Three Coulomb attractions of strengths 3, 4 and 6 between masses 2, 3 and 4

In the 3D continuum (ħ = 1), three particles with masses 2, 3 and 4 have
H = p₁²/4 + p₂²/6 + p₃²/8 − 3/r₁₂ − 4/r₁₃ − 6/r₂₃.
E is the bottom of the spectrum at zero total momentum.

Final and intermediate bounds are rounded outwards (lower ones down, upper ones up), with their coefficients rounded in the safe direction and the minima after the result to the nearest. Gaps come from the printed bounds.

1. Pairs. If the momentum k is conjugate to a separation r, then ak² − g/r is a hydrogen atom, so at least −g²/(4a). A sum of such terms is at least the sum of their minima. If each particle splits its kinetic energy equally among its pairs, they get a = 5/24, 3/16, 7/48, and E ≥ −(9/(5/24) + 16/(3/16) + 36/(7/48))/4 = −9854/105 ≥ −93.85.

2. Pairs at zero total momentum. Each of these momenta is conjugate to its pair's separation, and is squared using p₁ + p₂ + p₃ = 0:
k₁₂ = 0.7p₁ − 0.3p₂, k₁₂² = 0.7p₁² + 0.3p₂² − 0.21p₃²
k₁₃ = 0.8p₁ − p₃/5, k₁₃² = 0.8p₁² − 0.16p₂² + p₃²/5
k₂₃ = 0.56p₂ − 0.44p₃, k₂₃² = −0.2464p₁² + 0.56p₂² + 0.44p₃²
The kinetic energy is at least 0.184k₁₂² + 0.233k₁₃² + 0.265k₂₃², term by term:
p₁²: 0.7·0.184 + 0.8·0.233 − 0.2464·0.265 ≤ 1/4
p₂²: 0.3·0.184 − 0.16·0.233 + 0.56·0.265 ≤ 1/6
p₃²: −0.21·0.184 + 0.2·0.233 + 0.44·0.265 ≤ 1/8
So E ≥ −(9/0.184 + 16/0.233 + 36/0.265)/4 ≥ −63.36.

3. Local energy. The positive ψ = exp(−3.6r₁₂ − 16r₁₃/3 − 72r₂₃/7) cancels every 1/r, and by Barta's inequality E is at least the least value of
Hψ/ψ = −5.4 − 32/3 − 216/7 − 9.6·cos θ₁ − (432/35)·cos θ₂ − (96/7)·cos θ₃,
where θᵢ is the triangle's angle at i. With unit vectors eᵢ along the opposite sides, taken round the triangle, Σ wᵢ cos θᵢ = w₁w₂w₃(Σ 1/wᵢ² − |Σ eᵢ/wᵢ|²)/2. Dropping the square leaves ((96/7)·(432/35)/9.6 + (96/7)·9.6/(432/35) + (432/35)·9.6/(96/7))/2 = 67876/3675. So E ≥ −65.40.

4. A trial state. Any state's mean energy bounds E from above. Put r₁₂ = x + y, r₁₃ = x + z, r₂₃ = y + z, with volume r₁₂r₁₃r₂₃ dx dy dz. For the weight exp(−αx − βy − γz), let Π = αβγ. In units of 1/Π³, the overlap (the integral of 1) is 2(α + β + γ)(αβ + αγ + βγ) − 4Π, and the integral of 1/r₁₂ is 2α²β² + (α + β + γ)Π. By parts, ψ = e^(−F) has ⟨p²⟩ = ⟨∇²F⟩/2. Take ψ = exp(−3r₁₂/2 − 2r₁₃ − 7r₂₃/2).
ψ² has (α, β, γ) = (7, 10, 11), Π = 770 and overlap 2·28·257 − 4·770 = 11312. 1/r₁₂ gives 2·70² + 21560 = 31360, 1/r₁₃ gives 2·77² + 21560 = 33418 and 1/r₂₃ gives 2·110² + 21560 = 45760.
Then p₁² gives (3/2)·31360 + 2·33418 = 113876, p₂² gives (3/2)·31360 + (7/2)·45760 = 207200 and p₃² gives 2·33418 + (7/2)·45760 = 226996. The kinetic energy is (1/4)·113876 + (1/6)·207200 + (1/8)·226996 = 548261/6 and the net attraction is 3·31360 + 4·33418 + 6·45760 = 502312.
Multiplying the exponents by λ gives ⟨H⟩ ≤ 8.0779λ² − 44.405λ. At λ ≈ 2.749, E ≤ −44.405²/(4·8.0779) ≤ −61.02.

Result: −63.36 ≤ E ≤ −61.02. Relative to the trial state's total binding, 61.02, the gaps are 53.8% (equal shares), 3.8% (tuned shares) and 7.2% (local energy). A large basis gives −61.10 (uncertified), 2.26 above the lower bound and 0.08 below the upper.

In the trial state at λ = 2.749, ⟨p₁²⟩ ≈ 76.075, ⟨p₂²⟩ ≈ 138.42 and ⟨p₃²⟩ ≈ 151.65. The pair terms of step 2 then average:
12: 0.184·62.932 − 3·7.6210 ≈ −11.28, against the minimum −12.23
13: 0.233·69.043 − 4·8.1211 ≈ −16.40, against the minimum −17.17
23: 0.265·125.50 − 6·11.120 ≈ −33.46, against the minimum −33.96

Second case. Three particles with masses 2, 3 and 4 have
H = p₁²/4 + p₂²/6 + p₃²/8 − 3/r₁₂ − 6/r₁₃ − 1/r₂₃.

1. Pairs. If each particle splits its kinetic energy equally among its pairs, they get a = 5/24, 3/16, 7/48, and E ≥ −(9/(5/24) + 36/(3/16) + 1/(7/48))/4 = −2118/35 ≥ −60.52.

2. Pairs at zero total momentum.
k₁₂ = p₁/4 − 3p₂/4, k₁₂² = p₁²/4 + 3p₂²/4 − 3p₃²/16
k₁₃ = 0.57p₁ − 0.43p₃, k₁₃² = 0.57p₁² − 0.2451p₂² + 0.43p₃²
k₂₃ = 0.8p₂ − p₃/5, k₂₃² = −0.16p₁² + 0.8p₂² + p₃²/5
The kinetic energy is at least 0.244k₁₂² + 0.356k₁₃² + 0.0883k₂₃², term by term:
p₁²: (1/4)·0.244 + 0.57·0.356 − 0.16·0.0883 ≤ 1/4
p₂²: (3/4)·0.244 − 0.2451·0.356 + 0.8·0.0883 ≤ 1/6
p₃²: −(3/16)·0.244 + 0.43·0.356 + 0.2·0.0883 ≤ 1/8
So E ≥ −(9/0.244 + 36/0.356 + 1/0.0883)/4 ≥ −37.34.

3. Local energy. The positive ψ = exp(−3.6r₁₂ − 8r₁₃ − 12r₂₃/7) cancels every 1/r, and by Barta's inequality E is at least the least value of
Hψ/ψ = −5.4 − 24 − 6/7 − 14.4·cos θ₁ − (72/35)·cos θ₂ − (24/7)·cos θ₃,
where θᵢ is the triangle's angle at i. With unit vectors eᵢ along the opposite sides, taken round the triangle, Σ wᵢ cos θᵢ = w₁w₂w₃(Σ 1/wᵢ² − |Σ eᵢ/wᵢ|²)/2. Here that vector's length is at least 35/72 − 5/72 − 7/24 ≥ 0, so the cosine terms are largest on a line with particle 2 in the middle, where they give 14.4 + 24/7 − 72/35 = 552/35. So E ≥ −46.03.

4. A trial state. Take ψ = exp(−3r₁₂/2 − 7r₁₃/2 − 3r₂₃/2).
ψ² has (α, β, γ) = (10, 6, 10), Π = 600 and overlap 2·26·220 − 4·600 = 9040. 1/r₁₂ gives 2·60² + 15600 = 22800, 1/r₁₃ gives 2·100² + 15600 = 35600 and 1/r₂₃ gives 2·60² + 15600 = 22800.
Then p₁² gives (3/2)·22800 + (7/2)·35600 = 158800, p₂² gives (3/2)·22800 + (3/2)·22800 = 68400 and p₃² gives (7/2)·35600 + (3/2)·22800 = 158800. The kinetic energy is (1/4)·158800 + (1/6)·68400 + (1/8)·158800 = 70950 and the net attraction is 3·22800 + 6·35600 + 22800 = 304800.
Multiplying the exponents by λ gives ⟨H⟩ ≤ 7.8485λ² − 33.716λ. At λ ≈ 2.148, E ≤ −33.716²/(4·7.8485) ≤ −36.20.

Result: −37.34 ≤ E ≤ −36.20. Relative to the trial state's total binding, 36.20, the gaps are 67.2% (equal shares), 3.1% (tuned shares) and 27.2% (local energy). A large basis gives −36.36 (uncertified).

In the trial state at λ = 2.148, ⟨p₁²⟩ ≈ 81.050, ⟨p₂²⟩ ≈ 34.911 and ⟨p₃²⟩ ≈ 81.050. The pair terms of step 2 then average:
12: 0.244·31.249 − 3·5.4175 ≈ −8.63, against the minimum −9.22
13: 0.356·72.493 − 6·8.4589 ≈ −24.95, against the minimum −25.28
23: 0.0883·31.171 − 5.4175 ≈ −2.67, against the minimum −2.83

Third case. Three particles with masses 2, 3 and 4 have
H = p₁²/4 + p₂²/6 + p₃²/8 − 3/r₁₂ − 6/r₁₃ − 2/r₂₃.

1. Pairs. If each particle splits its kinetic energy equally among its pairs, they get a = 5/24, 3/16, 7/48, and E ≥ −(9/(5/24) + 36/(3/16) + 4/(7/48))/4 = −2298/35 ≥ −65.66.

2. Pairs at zero total momentum.
k₁₂ = p₁/3 − 2p₂/3, k₁₂² = p₁²/3 + 2p₂²/3 − 2p₃²/9
k₁₃ = 0.6p₁ − 0.4p₃, k₁₃² = 0.6p₁² − 0.24p₂² + 0.4p₃²
k₂₃ = 3p₂/4 − p₃/4, k₂₃² = −3p₁²/16 + 3p₂²/4 + p₃²/4
The kinetic energy is at least 0.213k₁₂² + 0.342k₁₃² + 0.142k₂₃², term by term:
p₁²: (1/3)·0.213 + 0.6·0.342 − (3/16)·0.142 ≤ 1/4
p₂²: (2/3)·0.213 − 0.24·0.342 + (3/4)·0.142 ≤ 1/6
p₃²: −(2/9)·0.213 + 0.4·0.342 + (1/4)·0.142 ≤ 1/8
So E ≥ −(9/0.213 + 36/0.342 + 4/0.142)/4 ≥ −43.93.

3. Local energy. The positive ψ = exp(−3.6r₁₂ − 8r₁₃ − 24r₂₃/7) cancels every 1/r, and by Barta's inequality E is at least the least value of
Hψ/ψ = −5.4 − 24 − 24/7 − 14.4·cos θ₁ − (144/35)·cos θ₂ − (48/7)·cos θ₃,
where θᵢ is the triangle's angle at i. With unit vectors eᵢ along the opposite sides, taken round the triangle, Σ wᵢ cos θᵢ = w₁w₂w₃(Σ 1/wᵢ² − |Σ eᵢ/wᵢ|²)/2. Here that vector's length is at least 35/144 − 5/72 − 7/48 ≥ 0, so the cosine terms are largest on a line with particle 2 in the middle, where they give 14.4 + 48/7 − 144/35 = 120/7. So E ≥ −49.98.

4. A trial state. Take ψ = exp(−3r₁₂/2 − 7r₁₃/2 − 2r₂₃).
ψ² has (α, β, γ) = (10, 7, 11), Π = 770 and overlap 2·28·257 − 4·770 = 11312. 1/r₁₂ gives 2·70² + 21560 = 31360, 1/r₁₃ gives 2·110² + 21560 = 45760 and 1/r₂₃ gives 2·77² + 21560 = 33418.
Then p₁² gives (3/2)·31360 + (7/2)·45760 = 207200, p₂² gives (3/2)·31360 + 2·33418 = 113876 and p₃² gives (7/2)·45760 + 2·33418 = 226996. The kinetic energy is (1/4)·207200 + (1/6)·113876 + (1/8)·226996 = 594923/6 and the net attraction is 3·31360 + 6·45760 + 2·33418 = 435476.
Multiplying the exponents by λ gives ⟨H⟩ ≤ 8.7654λ² − 38.496λ. At λ ≈ 2.196, E ≤ −38.496²/(4·8.7654) ≤ −42.26.

Result: −43.93 ≤ E ≤ −42.26. Relative to the trial state's total binding, 42.26, the gaps are 55.4% (equal shares), 4.0% (tuned shares) and 18.3% (local energy). A large basis gives −42.38 (uncertified).

Since ⟨k²⟩ ≥ ⟨1/r⟩², step 2 also shows that the true ground state has Σ a(⟨1/r⟩ − g/(2a))² ≤ 43.93 − 42.26 = 1.67. Hence
⟨1/r₁₂⟩ lies within √(1.67/0.213) of 3/(2·0.213), so between 4.24 and 9.85; the trial state has 6.09.
⟨1/r₁₃⟩ lies within √(1.67/0.342) of 6/(2·0.342), so between 6.56 and 10.99; the trial state has 8.88.
⟨1/r₂₃⟩ lies within √(1.67/0.142) of 2/(2·0.142), so between 3.61 and 10.48; the trial state has 6.49.